Ising model on the breathing kagome lattice, with J₁, J₂, J₃, W and h

The infinite breathing kagome lattice has sites (0,0), (2,0), (0,2), repeated with periods (5,0) and (0,5), with metric R² = x² + xy + y². Each site has a spin σ = ±1, and H = Σ J σᵢσⱼ + Σ W σᵢσⱼσₖ − Σ h σᵢ, counting each pair once, with couplings labelled by symmetry class. W acts on every image of the equilateral triangle (0,−3), (−3,0), (0,0) (1/3 per site).

class | R² | example | pairs per site
1 | 4 | (0,0) to (2,0) | 1
2 | 9 | (−3,0) to (0,0) | 1
3 | 19 | (−3,0) to (0,2) | 2

Bound the ground-state energy per site, E₀, for (J₁, J₂, J₃, W, h) = (8, 4, −4, −2, 1), (6, 1, 1, −2, 1) and (3, −1, −1, 1, 3).

With spatial averages M = ⟨σ⟩, C = ⟨σᵢσⱼ⟩ and T = ⟨σᵢσⱼσₖ⟩, the energy per site is E = J₁C₁ + J₂C₂ + 2J₃C₃ + (1/3)WT − hM. An inequality that holds in every state of a small cluster can be averaged over all the cluster's symmetry images. That makes it a linear constraint on these moments in any configuration, periodic or not. Below, a, b, c, … are the values on a cluster's sites, in order, and brackets give the classes of their pairs. Each step adds a constraint that the last optimum violates, and minimizes E again. The steps were picked from a wider search, with the final certificate known.

For (8, 4, −4, −2, 1), E = −M + 8C₁ + 4C₂ − 8C₃ − (2/3)T. Term by term, E ≥ −65/3 at the moments (M, C₁, C₂, C₃, T) = (1, −1, −1, 1, 1).
On the pair a (0,0), b (2,0) [in class 1], L₁ = ⟨(1−a)(1−b)⟩ = 1 − 2M + C₁ ≥ 0. It was −2 at the last optimum; now linear programming gives E ≥ −62/3 at (0, −1, −1, 1, 1).
On the equilateral triangle a (0,0), b (2,0), c (0,2) [all pairs in class 1], ⟨(a+b+c)²⟩ = 3 + 6C₁ ≥ 1, as the sum is odd, so L₂ = 1 + 3C₁ ≥ 0. It was −2; now E ≥ −47/3 at (1/3, −1/3, −1, 1, 1).
On (0,−3), (−3,0), (0,0) [all pairs in class 2], (a+b+c)² ≥ 1 gives L₃ = 1 + 3C₂ ≥ 0. It was −2; now E ≥ −13 at (1/3, −1/3, −1/3, 1, 1).
On (0,−3), (−3,0), (0,0) [all pairs in class 2; abc in T], L₄ = ⟨(1−a)(1−b)(1−c)⟩ = 1 − 3M + 3C₂ − T ≥ 0. It was −2; now E ≥ −37/3 at (−1/3, −1/3, −1/3, 1, 1).
The certificate is E + 37/3 = (8/3)L₂ + L₃ + (1/3)L₄ + 8(1 − C₃) + (1/3)(1 − T), in which no term is negative. From above, a search of periodic cells suggests σ = +1 only where x − y ≡ 0, 7, 8 mod 15 (9-site cell). Per cell 6 of 9, 6 of 9 and 0 of 18 pairs are antiparallel, which matches the optimum, so E₀ = −37/3.
Relative to the ordering energy (a uniformly random configuration’s energy minus this one’s), 37/3, the gap went 76%, 68%, 27%, 5.4%, 0, and dropping one constraint reopens it to 43% (L₂), 16% (L₃) or 5.4% (L₄). For general couplings the multipliers are J₁/3 on L₂, (J₂ − h)/3 on L₃, h/3 on L₄, −2J₃ on (1 − C₃) and (−W − h)/3 on (1 − T). Varying h alone, the proof holds for 0 ≤ h ≤ 2. Above 2 the structure is beaten by σ = −1 only where x − y ≡ 0, 7, 8 mod 15 (9-site cell), with moments (1/3, −1/3, −1/3, 1, −1).

For (6, 1, 1, −2, 1), E = −M + 6C₁ + C₂ + 2C₃ − (2/3)T. With L₁ to L₄, E ≥ −14/3 at (1/3, −1/3, 1/3, −1, 1).
On (5,0), (0,2), (2,5) [all pairs in class 3], (a+b+c)² ≥ 1 gives L₅ = 1 + 3C₃ ≥ 0. It was −2; now E ≥ −10/3 at (1/3, −1/3, 1/3, −1/3, 1).
The certificate is E + 10/3 = 2L₂ + (1/3)L₄ + (2/3)L₅ + (1/3)(1 − T). Take σ = +1 only where x ≡ 2 mod 5 (3-site cell). Per cell 2 of 3, 2 of 3 and 4 of 6 pairs are antiparallel, and the moments are (−1/3, −1/3, −1/3, −1/3, 1), so E₀ = −10/3.
Relative to the ordering energy, 10/3, the gap went 40%, 0, and dropping one constraint reopens it to 120% (L₂), 20% (L₄) or 40% (L₅).

For (3, −1, −1, 1, 3), E = −3M + 3C₁ − C₂ − 2C₃ + (1/3)T. With L₁ to L₅, E ≥ −16/3 at (1/3, −1/3, 1, 1, −1).
On (−3,0), (0,0), (0,2) [bc in class 1; ab in 2; ac in 3], (b+c−a)² ≥ 1 gives L₆ = 1 + C₁ − C₂ − C₃ ≥ 0. It was −4/3; now E ≥ −4 at (1/3, −1/3, −1/3, 1, −1).
The certificate is E + 4 = (3/2)L₁ + (1/6)L₂ + L₆ + (1 − C₃) + (1/3)(1 + T). Take σ = −1 only where x − y ≡ 0, 7, 8 mod 15 (9-site cell). Per cell 6 of 9, 6 of 9 and 0 of 18 pairs are antiparallel, which matches the optimum, so E₀ = −4.
Relative to the ordering energy, 4, the gap went 33%, 0, and dropping one constraint reopens it to 33% (L₁) or 33% (L₆). Dropping just L₂ costs nothing. For general couplings the multipliers are h/2 on L₁, (2J₁ + 2J₂ − h)/6 on L₂, −J₂ on L₆, J₂ − 2J₃ on (1 − C₃) and W/3 on (1 + T). Varying h alone, the proof holds for 0 ≤ h ≤ 4.

The searches whose results were kept took 0.4 s.